Moment hierarchy for a compass–Heisenberg-type model on the Union Jack lattice, K = (−1, −1), J = 0.3

Spins 1/2 with Pauli matrices σ = (X, Y, Z) sit on the infinite Union Jack lattice (the dual of the tiling 4.8²). Its 2D cell has four sites (A1, A2, B1, B2), and A2(−1,0) is A2 shifted by (−1,0) cells. Each cell's twelve bonds form two symmetry classes:
class 1, K₁ = −1: x-bonds A1–A2, A1–A2(−1,0), A1–A2(0,−1), A1–A2(−1,−1) (making a connected net)
class 2, K₂ = −1: y-bonds A1–B1, A1–B1(0,−1), A1–B2, A1–B2(−1,0); z-bonds A2–B1, A2–B1(1,0), A2–B2, A2–B2(0,1) (making a connected net)
H = Σ K σᵞᵢσᵞⱼ + J Σ σᵢ·σⱼ counts each bond once, with J = 0.3. Here γ is the bond's own axis. Bound the ground-state energy per site, e.

Bounds and proved ranges are rounded outwards (lower ends down, upper ends up), and a tiny safety margin can shift even round values. Gaps and percentages come from the printed numbers.

Let k₁, k₂ be the means of ⟨σᵞσᵞ⟩ over each class and c₁, c₂ those of ⟨σ·σ⟩ over each class. Then e = −k₁ − 2k₂ + 0.3 c₁ + 0.6 c₂. A symmetry that permutes the bonds' axes permutes X, Y and Z with them, by a rotation that includes time reversal if the permutation is odd. One bond is diagonal in Bell states, with levels 0.1, 1.3, −0.7, −0.7. Term by term, e ≥ −3 × 0.7 = −2.1000.

Any state bounds e from above. These repeat a unit along the given cell vectors, perhaps with commuting or disjoint gates on top, so that interval arithmetic can evaluate them on the infinite lattice.
optimized unit | repeated by | e ≤
four unentangled spins | (1,0) (0,1) | −1.35 + 10⁻⁶
four spins with 12 commuting gates exp(−iθSᶻSᶻ), one a bond, in local axes | (1,0) (0,1) | −1.3660
one 16-site cluster | (2,0) (0,2) | −1.3623
one 16-site cluster joined by three 4-site gates | (2,0) (0,2) | −1.3666

The matrix ⟨P†Q⟩ over any list of operators is positive semidefinite in every state. A ground state averaged over symmetries keeps its energy, so entries can be equated under translations and 16 point operations, and many vanish or coincide by spin symmetries and time reversal. Optimizing over the remaining entries, or moments, is a semidefinite program, whose dual certificate is verified in interval arithmetic. Lists are centred on A1 and B1, with 1 included, and reach is the sum of an operator's sites' distances from the centre, in bonds. For example, with A1, A2, B1, A2(−1,0) as sites 0 to 3, the matrix's real part includes
P \ Q | X₀ | X₁ | X₂ | iZ₀Y₂ | iZ₀Y₃
X₀ | 1 | k₁ | ⟨X₀X₂⟩ | k₂ | ⟨Y₀Y₃⟩
X₁ | k₁ | 1 | ⟨X₀X₂⟩ | 0 | 0
X₂ | ⟨X₀X₂⟩ | ⟨X₀X₂⟩ | 1 | −⟨Z₀Z₂⟩ | 0
iZ₀Y₂ | k₂ | 0 | −⟨Z₀Z₂⟩ | 1 | ⟨Z₀Z₂⟩
iZ₀Y₃ | ⟨Y₀Y₃⟩ | 0 | 0 | ⟨Z₀Z₂⟩ | 1

rung | operators added (how many at each centre) | moments | e ≥ | relative gap to −1.3666 | uncertified k₁, k₂, c₁, c₂ | seconds
1 | X, Y, Z to reach 1 (27+15); H's own bond strings to reach 1 (24+12) | 19 | −1.4479 | 5.9% | 0.53, 0.54, 0.16, 0.18 | <0.1
2 | X, Y, Z to reach 2 (75+63); H's own bond strings to reach 2 (48+24) | 138 | −1.4178 | 3.7% | 0.48, 0.50, 0.03, 0.09 | <0.1
3 | other Pauli strings on bonds to reach 2 (96+48) | 238 | −1.4178 | 3.7% | 0.50, 0.49, 0.09, 0.06 | 0.1
4 | products of spins two steps apart to reach 2 (324+162) | 1362 | −1.3973 | 2.2% | 0.46, 0.48, 0.01, 0.02 | 1
5 | X, Y, Z to reach 4 (243+231); H's own bond strings to reach 3 (120+84); other Pauli strings on bonds to reach 3 (240+168); three-spin products to reach 2 (756+162) | 6387 | −1.3778 | 0.82% | 0.45, 0.44, −0.03, −0.05 | 49
Three-spin products live on connected triples.

Starting from rung 4's −1.3973, each group of operators is either dropped or extended by one shell, and the extensions' gains were used to choose rung 5:
operators | e ≥ if dropped | next reach (how many) | moments | e ≥ if extended
X, Y, Z | −1.3983 | 3 (147+135) | 1415 | −1.3957
H's own bond strings | −1.3986 | 3 (120+84) | 2053 | −1.3963
other Pauli strings on bonds | −1.3986 | 3 (240+168) | 2266 | −1.3959
products of spins two steps apart | −1.4178 | not run | – | –
three-spin products | absent | 2 (756+162) | 1362 | −1.3830
Dropping products of spins two steps apart costs most, 0.0205 or 67% of that rung's gap. Of the extensions that were run, that of three-spin products gains most, 0.0143 or 47% of that rung's gap.

Rung 5 raises the −2.1000 found by hand to −1.3778, with a separate certificate that isn't printed. So −1.3778 ≤ e ≤ −1.3666, which is 0.0166 to 0.0278 below the unentangled state's −1.35. Diagonalizing 16 sites with periods (2,0) (0,2) gives an uncertified −1.3732. Minimizing and maximizing a mean under rung 4 and e ≤ −1.3666 bounds it too.
symmetry-averaged mean | rung 5, uncertified | best trial state | proved range
k₁ | 0.453 | 0.454 | 0.071 to 0.844
k₂ | 0.443 | 0.419 | 0.210 to 0.622
c₁ | −0.028 | −0.037 | not run
c₂ | −0.050 | −0.106 | −0.545 to 0.340

At other values of J, rung 4 and a state with commuting gates, its repeating unit and angles chosen afresh for each row, give these bounds, beside the rung's uncertified means:
J | e ≥ | e ≤ | relative gap | k₁ | k₂ | c₁ | c₂
−0.3 | −2.3100 | −2.1948 | 5.2% | 0.52 | 0.53 | 0.79 | 0.81
−0.1 | −1.8636 | −1.7369 | 7.3% | 0.54 | 0.56 | 0.66 | 0.68
0.1 | −1.5318 | −1.4305 | 7.1% | 0.54 | 0.56 | 0.39 | 0.42
0.5 | −1.5001 | −1.4999 | 0.013% | 0.34 | 0.33 | −0.33 | −0.34
0.7 | −1.7632 | −1.7421 | 1.2% | 0.25 | 0.21 | −0.47 | −0.55
1.1 | −2.4955 | −2.3709 | 5.3% | 0.16 | 0.06 | −0.51 | −0.75